A sum of squares for a cluster–Ising model on a graph of seven sites and 13 bonds

Each site has a spin ½ with Pauli matrices X, Y, Z, and a string is a product of these. Enclose the lowest eigenvalue E₀ of
  (a) H = −4X₁Z₂Z₃Z₄Z₅ − Z₁X₂Z₃Z₅Z₆ − Z₁Z₂X₃Z₄Z₆ − Z₁Z₃X₄Z₅Z₆ − Z₁Z₂Z₄X₅Z₆ − 2Z₂Z₃Z₄Z₅X₆Z₇ − 4Z₆X₇ − 3Z₁Z₂ − 3Z₁Z₃ − 3Z₁Z₄ − 3Z₁Z₅ − Z₂Z₃ − Z₂Z₅ + Z₂Z₆ − Z₃Z₄ + Z₃Z₆ − Z₄Z₅ + Z₄Z₆ + Z₅Z₆ − 3Z₆Z₇
  (b) H = −4X₁Z₂Z₃Z₄Z₅ − 4Z₁X₂Z₃Z₅Z₆ − 4Z₁Z₂X₃Z₄Z₆ − 4Z₁Z₃X₄Z₅Z₆ − 4Z₁Z₂Z₄X₅Z₆ − 4Z₂Z₃Z₄Z₅X₆Z₇ − 4Z₆X₇ − 3Y₁Y₂ − 3Y₁Y₃ − 3Y₁Y₄ − 3Y₁Y₅ − 3Y₂Y₃ − 3Y₂Y₅ − 3Y₂Y₆ − 3Y₃Y₄ − 3Y₃Y₆ − 3Y₄Y₅ − 3Y₄Y₆ − 3Y₅Y₆ − 3Y₆Y₇

Bounds are rounded outwards (lower ones down, upper ones up). Unless stated otherwise, percentages come from the rounded numbers as printed.

(a) Giving each term its own lowest eigenvalue, E₀ ≥ −37. The aim is to write the energy as a constant plus squares A†A, whose means cannot be negative. H is unchanged by the site permutations (2 3 4 5) and (2 4). Average the ground state over the group that these generate, and write ≃ between operators that then have equal means. Then H ≃ −4X₁Z₂Z₃Z₄Z₅ − 4Z₁Z₂X₃Z₄Z₆ − 2Z₂Z₃Z₄Z₅X₆Z₇ − 4Z₆X₇ − 12Z₁Z₂ − 4Z₂Z₃ + 4Z₂Z₆ − 3Z₆Z₇. In A†A, two strings with real coefficients leave a cross term only if they commute, and a relative factor i reverses that. Take
  A₁ = 5Z₂Z₆ − 4Z₂X₇ − 3Z₂Z₇
    A₁² = 50 − 40Z₆X₇ − 30Z₆Z₇
  A₂ = 3 − X₁Z₂Z₃Z₄Z₅ − Z₁Z₃X₄Z₅Z₆ − 3Z₁Z₄
    A₂² = 20 − 6X₁Z₂Z₃Z₄Z₅ − 6Z₁Z₃X₄Z₅Z₆ − 18Z₁Z₄ + 2Y₁Z₂Y₄Z₆ ≃ 20 − 6X₁Z₂Z₃Z₄Z₅ − 6Z₁Z₂X₃Z₄Z₆ − 18Z₁Z₂ + 2Y₁Y₂Z₄Z₆
  A₃ = 6 − 3Z₂Z₃Z₄Z₅X₆Z₇ + 6Z₄Z₆ − 6iY₁Z₄ + 2iY₂Z₆ + 6iY₁Z₂Z₃Z₄
    A₃†A₃ = 157 − 36Z₂Z₃Z₄Z₅X₆Z₇ + 72Z₄Z₆ − 24Y₁Y₂Z₄Z₆ − 72Z₂Z₃ ≃ 157 − 36Z₂Z₃Z₄Z₅X₆Z₇ + 72Z₂Z₆ − 24Y₁Y₂Z₄Z₆ − 72Z₂Z₃
Let W = 9A₁² + 60A₂² + 5A₃†A₃, and compare it with the energy term by term:
operator | coefficient in W | in 90H
X₁Z₂Z₃Z₄Z₅ | 60·(−6) = −360 | −360
Z₁Z₂X₃Z₄Z₆ | 60·(−6) = −360 | −360
Z₂Z₃Z₄Z₅X₆Z₇ | 5·(−36) = −180 | −180
Z₆X₇ | 9·(−40) = −360 | −360
Z₁Z₂ | 60·(−18) = −1080 | −1080
Z₂Z₃ | 5·(−72) = −360 | −360
Z₂Z₆ | 5·72 = 360 | 360
Z₆Z₇ | 9·(−30) = −270 | −270
Y₁Y₂Z₄Z₆ | 60·2 + 5·(−24) = 0 | 0
1 | 9·50 + 60·20 + 5·157 = 2435 | 0
So 90H ≃ W − 2435. As ⟨W⟩ ≥ 0, E₀ ≥ −487/18 ≥ −27.0556.

For an upper bound, take these blocks side by side (unnormalized, with Z = 1 on ↑):
  6|↑↑↑⟩ + |↓↑↑⟩ on sites 1, 2 and 4, with ⟨Z₁⟩ = ⟨Z₁Z₂⟩ = ⟨Z₁Z₄⟩ = ⟨Z₁Z₂Z₄⟩ = 35/37, ⟨Z₂⟩ = ⟨Z₄⟩ = ⟨Z₂Z₄⟩ = 1, ⟨Z₁X₂⟩ = ⟨Z₁X₄⟩ = 0, ⟨X₁Z₂Z₄⟩ = 12/37
  |↑↑⟩ on sites 3 and 5, with ⟨X₃⟩ = ⟨X₅⟩ = 0, ⟨Z₃⟩ = ⟨Z₅⟩ = ⟨Z₃Z₅⟩ = 1
  |↑↑⟩ + |↑↓⟩ + 3|↓↑⟩ − 6|↓↓⟩ on sites 6 and 7, with ⟨Z₆⟩ = −43/47, ⟨X₆Z₇⟩ = 18/47, ⟨Z₆X₇⟩ = 38/47, ⟨Z₆Z₇⟩ = 27/47
A term's mean is the product of its parts' means in the blocks. This gives ⟨H⟩ = −4·(12/37) − 2·(18/47) − 4·(38/47) − 3·(35/37) − 3·(35/37) − 3·(35/37) − 3·(35/37) − 1 − 1 − 43/47 − 1 − 43/47 − 1 − 43/47 − 43/47 − 3·(27/47) ≤ −26.0316.

Hence −27.0556 ≤ E₀ ≤ −26.0316, a gap of 3.9% of the trial energy's depth below the spectrum's mean (at 0). Numerically (uncertified) E₀ ≈ −26.3885, so the lower bound has 65% of the slack. Of the unrounded lower bound's slack in the ground state, in shares rounded to add up, the squares in turn hold 6%, 37%, 57%.

(b) Term by term, E₀ ≥ −67. Average as before. Then H ≃ −4X₁Z₂Z₃Z₄Z₅ − 16Z₁Z₂X₃Z₄Z₆ − 4Z₂Z₃Z₄Z₅X₆Z₇ − 4Z₆X₇ − 12Y₁Y₂ − 12Y₂Y₃ − 12Y₂Y₆ − 3Y₆Y₇. Take
  A₁ = 10 − 3X₁Z₂Z₃Z₄Z₅ − 3Z₆X₇ − 2Y₂Y₆ − 2Y₃Y₆ − 2Y₄Y₆ − 3Y₅Y₆
    A₁² = 139 − 60X₁Z₂Z₃Z₄Z₅ − 60Z₆X₇ − 40Y₂Y₆ − 40Y₃Y₆ − 40Y₄Y₆ − 60Y₅Y₆ + 18X₁Z₂Z₃Z₄Z₅Z₆X₇ + 8Y₂Y₃ + 8Y₂Y₄ + 12Y₂Y₅ + 8Y₃Y₄ + 12Y₃Y₅ + 12Y₄Y₅ ≃ 139 − 60X₁Z₂Z₃Z₄Z₅ − 60Z₆X₇ − 180Y₂Y₆ + 18X₁Z₂Z₃Z₄Z₅Z₆X₇ + 40Y₂Y₃ + 20Y₂Y₄
  A₂ = 10 − 2Z₁X₂Z₃Z₅Z₆ − 4Z₁Z₂Z₄X₅Z₆ − 2Y₁Y₃ − 6Y₃Y₄ − Y₆Y₇
    A₂² = 161 − 40Z₁X₂Z₃Z₅Z₆ − 80Z₁Z₂Z₄X₅Z₆ − 40Y₁Y₃ − 120Y₃Y₄ − 20Y₆Y₇ + 16Y₂Z₃Z₄Y₅ − 8X₁X₂X₃Z₅Z₆ + 24Y₁Y₄ + 4Y₁Y₃Y₆Y₇ + 12Y₃Y₄Y₆Y₇ ≃ 161 − 120Z₁Z₂X₃Z₄Z₆ − 16Y₁Y₂ − 120Y₂Y₃ − 20Y₆Y₇ + 16Y₂Y₃Z₄Z₅ − 8X₁Z₂X₃X₄Z₆ + 4Y₁Y₂Y₆Y₇ + 12Y₂Y₃Y₆Y₇
  A₃ = 9 − 2Z₁Z₂X₃Z₄Z₆ + 2Z₁Z₃X₄Z₅Z₆ − 3Z₂Z₃Z₄Z₅X₆Z₇ − 2Y₁Y₃ − 2Y₁Y₄ − 4Y₁Y₅
    A₃² = 122 − 36Z₁Z₂X₃Z₄Z₆ + 36Z₁Z₃X₄Z₅Z₆ − 54Z₂Z₃Z₄Z₅X₆Z₇ − 36Y₁Y₃ − 36Y₁Y₄ − 72Y₁Y₅ − 8Z₂Y₃Y₄Z₅ + 12Z₁Y₃Z₅Y₆Z₇ + 8X₁Z₂Z₃Z₄Z₆ − 8X₁Z₂X₃X₄Z₆ − 12Z₁Z₂Y₄Y₆Z₇ + 8X₁X₃X₄Z₅Z₆ − 8X₁Z₃Z₄Z₅Z₆ + 16X₁Z₃X₄X₅Z₆ + 8Y₃Y₄ + 16Y₃Y₅ + 16Y₄Y₅ ≃ 122 − 54Z₂Z₃Z₄Z₅X₆Z₇ − 144Y₁Y₂ − 8Y₂Y₃Z₄Z₅ + 16X₁Z₂X₃X₄Z₆ + 24Y₂Y₃ + 16Y₂Y₄
  A₄ = 4Y₃Z₄ − 2Y₂Z₅ − 3Z₄Y₅
    A₄² = 29 − 16Y₂Y₃Z₄Z₅ − 24Y₃Y₅ ≃ 29 − 16Y₂Y₃Z₄Z₅ − 24Y₂Y₄
Let W = 2A₁² + 4A₂² + 2A₃² + 3A₄²:
operator | in W | in 30H
X₁Z₂Z₃Z₄Z₅ | 2·(−60) = −120 | −120
Z₁Z₂X₃Z₄Z₆ | 4·(−120) = −480 | −480
Z₂Z₃Z₄Z₅X₆Z₇ | 2·(−54) = −108 | −120
Z₆X₇ | 2·(−60) = −120 | −120
Y₁Y₂ | 4·(−16) + 2·(−144) = −352 | −360
Y₂Y₃ | 2·40 + 4·(−120) + 2·24 = −352 | −360
Y₂Y₆ | 2·(−180) = −360 | −360
Y₆Y₇ | 4·(−20) = −80 | −90
X₁Z₂Z₃Z₄Z₅Z₆X₇ | 2·18 = 36 | 0
Y₂Y₄ | 2·20 + 2·16 + 3·(−24) = 0 | 0
Y₂Y₃Z₄Z₅ | 4·16 + 2·(−8) + 3·(−16) = 0 | 0
X₁Z₂X₃X₄Z₆ | 4·(−8) + 2·16 = 0 | 0
Y₁Y₂Y₆Y₇ | 4·4 = 16 | 0
Y₂Y₃Y₆Y₇ | 4·12 = 48 | 0
1 | 2·139 + 4·161 + 2·122 + 3·29 = 1253 | 0
So 30H ≃ W − 1253 − 12Z₂Z₃Z₄Z₅X₆Z₇ − 8Y₁Y₂ − 8Y₂Y₃ − 10Y₆Y₇ − 36X₁Z₂Z₃Z₄Z₅Z₆X₇ − 16Y₁Y₂Y₆Y₇ − 48Y₂Y₃Y₆Y₇. As ⟨W⟩ ≥ 0 and no string's mean exceeds 1 in size, E₀ ≥ (−1253 − 12 − 8 − 8 − 10 − 36 − 16 − 48)/30 = −1391/30 ≥ −46.3667.

For an upper bound, start from the state with Y₂Y₃ = Y₁Y₄ = Y₃Y₄ = X₁Z₂Z₃Z₄Z₅ = Y₁Y₅ = Z₆X₇ = Y₆Y₇ = 1. With c = cos θ and s = sin θ, U = exp(iθG/2) has U†PU = cP + i·sPG if P anticommutes with G. Apply U in turn for
  G = Y₅X₆X₇, c₁ = 3/5, s₁ = 4/5
  G = Y₁Z₂Z₃Z₄X₅X₆Z₇, c₂ = 24/25, s₂ = −7/25
  G = Z₁Z₂Y₃X₄X₅Z₆, c₃ = 24/25, s₃ = −7/25
  G = Z₁Y₂X₃X₄Z₅Z₆, c₄ = 24/25, s₄ = −7/25
Only products of the fixed strings have nonzero means in the starting state, so ⟨X₁Z₂Z₃Z₄Z₅⟩ = ⟨Z₆X₇⟩ = c₁ = 3/5, ⟨Z₁X₂Z₃Z₅Z₆⟩ = ⟨Z₁Z₂X₃Z₄Z₆⟩ = 0, ⟨Z₁Z₃X₄Z₅Z₆⟩ = −c₃s₄ = 168/625, ⟨Z₁Z₂Z₄X₅Z₆⟩ = −s₃c₄ = 168/625, ⟨Z₂Z₃Z₄Z₅X₆Z₇⟩ = −s₂ = 7/25, ⟨Y₁Y₂⟩ = c₂c₄ = 576/625, ⟨Y₁Y₃⟩ = c₂c₃ = 576/625, ⟨Y₁Y₄⟩ = ⟨Y₁Y₅⟩ = c₂ = 24/25, ⟨Y₂Y₃⟩ = ⟨Y₆Y₇⟩ = c₃c₄ = 576/625, ⟨Y₂Y₅⟩ = c₄ = 24/25, ⟨Y₂Y₆⟩ = s₁c₄ = 96/125, ⟨Y₃Y₄⟩ = c₃ = 24/25, ⟨Y₃Y₆⟩ = s₁c₃ = 96/125, ⟨Y₄Y₅⟩ = 1, ⟨Y₄Y₆⟩ = ⟨Y₅Y₆⟩ = s₁ = 4/5. This gives ⟨H⟩ = −4·(3/5) − 4·(168/625) − 4·(168/625) − 4·(7/25) − 4·(3/5) − 3·(576/625) − 3·(576/625) − 3·(24/25) − 3·(24/25) − 3·(576/625) − 3·(24/25) − 3·(96/125) − 3·(24/25) − 3·(96/125) − 3 − 3·(4/5) − 3·(4/5) − 3·(576/625) = −43.0576.

Hence −46.3667 ≤ E₀ ≤ −43.0576, a gap of 7.7% of the trial energy's depth below the spectrum's mean (at 0). Numerically E₀ ≈ −44.4502, so the lower bound has 58% of the slack. The squares hold 5%, 18%, 19%, 26%, and the leftover terms 32%.